A donor in a square quantum well in a strong magnetic field

A unit charge sits at the origin, and the electron is kept to 0 < z < 2 by hard walls, with no image forces. In effective atomic units the nonrelativistic electron has H = ½(p + A)² − 25 − 1/r, with A = 25(−y, x, 0), so B = 50, and the lowest Landau level is at 0. In the 3D continuum, enclose E, the second level with L_z = −3.

Bounds, including those on constants and percentages, are rounded outwards (lower ones down, upper ones up), as are the least and greatest depths. Gaps and percentages come from the printed numbers.

Since 1/r ≤ 1/z, one-dimensional hydrogen gives E ≥ −1/8. Binding is measured from the empty well's second level, ½π² ≈ 4.934802.

The Landau level n costs 50n. Let Vₙ(z) be the attraction's element between levels 0 and n. A unit charge at the origin has V₀ = 5·[(15 − 18ζ² + 12ζ⁴ − 8ζ⁶)g + 30ζ − 16ζ³ + 8ζ⁵]/48, with ζ = 5·|z| and g = √π exp(ζ²) erfc ζ. That peaks at (5/16)√(25π) ≤ 2.77, where (Vₙ/V₀)² = 1/16, 9/640 and 5/1024 for n = 1, 2, 3, and falls as 1/|z| − 0.08/|z|³. On n ≥ 1, a computed matrix norm gives 1/r ≤ 0.43n√B, so the attraction and E use at most 0.43/√50 + 4.9349/50 ≤ 0.16 of those levels' cost. Completing the square on them puts E between the second levels of the 1D wells V₀ and
  W = V₀ + Y/0.84,  Y = Σ Vₙχₙ over all n ≥ 1.
Freezing z gives χₙ = Vₙ/(50n), and Schur's test allows the smoothed χₙ = (50n + ½p_z²)⁻¹Vₙ, taken on the whole line. The table's Y is summed from unrounded Vₙ.
z | axial attraction | V₀ | V₁ | V₂ | frozen Y | smoothed Y
0 | ∞ | 2.77 | 0.692 | 0.33 | 0.011 | 0.0095
0.1 | 10.0 | 2.64 | 0.605 | 0.26 | 0.0082 | 0.0074
0.2 | 5.00 | 2.37 | 0.442 | 0.16 | 0.0042 | 0.0042
0.4 | 2.50 | 1.81 | 0.206 | 0.048 | 8.7e-4 | 9.8e-4
0.8 | 1.25 | 1.12 | 0.0530 | 0.0055 | 5.6e-5 | 6.4e-5
2 | 0.500 | 0.490 | 0.00465 | 1.0e-4 | 4.3e-7 | 4.5e-7

The nodes of u″ = −q²u, q² = 2(depth + ε), count the levels below ε. Take ε = 3.72 with the frozen W's greatest depth in each step, and ε = 3.86 with V₀'s least. Start from u(0) = 0, and carry q and u′/u unrounded.
z | greatest | q | final u′/u | least | q | final u′/u
0 to 0.19 | 2.79 | 3.61 | 4.41 | 2.39 | 3.54 | 4.45
0.19 to 0.26 | 2.41 | 3.50 | 2.69 | 2.18 | 3.48 | 2.72
0.26 to 0.32 | 2.2 | 3.44 | 1.69 | 2.01 | 3.43 | 1.72
0.32 to 0.38 | 2.03 | 3.39 | 0.899 | 1.85 | 3.38 | 0.929
0.38 to 0.44 | 1.86 | 3.34 | 0.209 | 1.71 | 3.34 | 0.238
0.44 to 0.5 | 1.72 | 3.30 | −0.447 | 1.58 | 3.30 | −0.418
0.5 to 0.56 | 1.59 | 3.26 | −1.12 | 1.46 | 3.26 | −1.09
0.56 to 0.64 | 1.47 | 3.22 | −2.17 | 1.33 | 3.22 | −2.13
0.64 to 0.7 | 1.34 | 3.18 | −3.21 | 1.24 | 3.19 | −3.16
0.7 to 1.1 | 1.25 | 3.15 | 5.99 (after a node) | 0.855 | 3.07 | 6.24 (after a node)
1.1 to 1.2 | 0.858 | 3.03 | 3.12 | 0.79 | 3.05 | 3.21
1.2 to 1.39 | 0.794 | 3.00 | 0.713 | 0.691 | 3.02 | 0.749
1.39 to 1.52 | 0.694 | 2.97 | −0.452 | 0.635 | 3.00 | −0.438
1.52 to 1.7 | 0.638 | 2.95 | −2.40 | 0.572 | 2.98 | −2.42
1.7 to 2 | 0.575 | 2.93 | −616 | 0.49 | 2.95 | 5970 (after a node)
With 1 and 2 nodes, 3.72 ≤ E ≤ 3.86.

With fine steps, and χ₁ to χ_N smoothed and used in the trial f(z)(|0⟩ + Σχₙ|n⟩):
N | lower | upper | gap/binding | seconds
0 | 3.79218 | 3.79289 | 0.062% | 0.1
1 | 3.79216 | 3.79251 | 0.031% | 0.1
3 | 3.79216 | 3.79249 | 0.029% | 0.09
10 | 3.79216 | 3.79249 | 0.029% | 0.09
Relative gaps use the electron's binding energy at the best upper bound, 1.142312. The adiabatic approximation, which keeps V₀ alone, has its level between 3.79282 and 3.79289. So the fine steps account for a gap of at most 0.0062%, and that approximation misses between 0.028% and 0.063% of the binding. The binding energy is overstated 4.4 times by 1/r ≤ 1/z.

The adiabatic state has ⟨V₀⟩ ≈ 1.13, ⟨z⟩ ≈ 1.0 and √⟨z²⟩ ≈ 1.15 (uncertified), and rms distance from the axis √(8/50) ≈ 0.400.

Varying L_z:
L_z | lower | upper
0 | 3.5419 | 3.5448
−1 | 3.65535 | 3.65625
−2 | 3.73288 | 3.73338
−3 | 3.79216 | 3.79249
−4 | 3.84015 | 3.84040
−5 | 3.88044 | 3.88064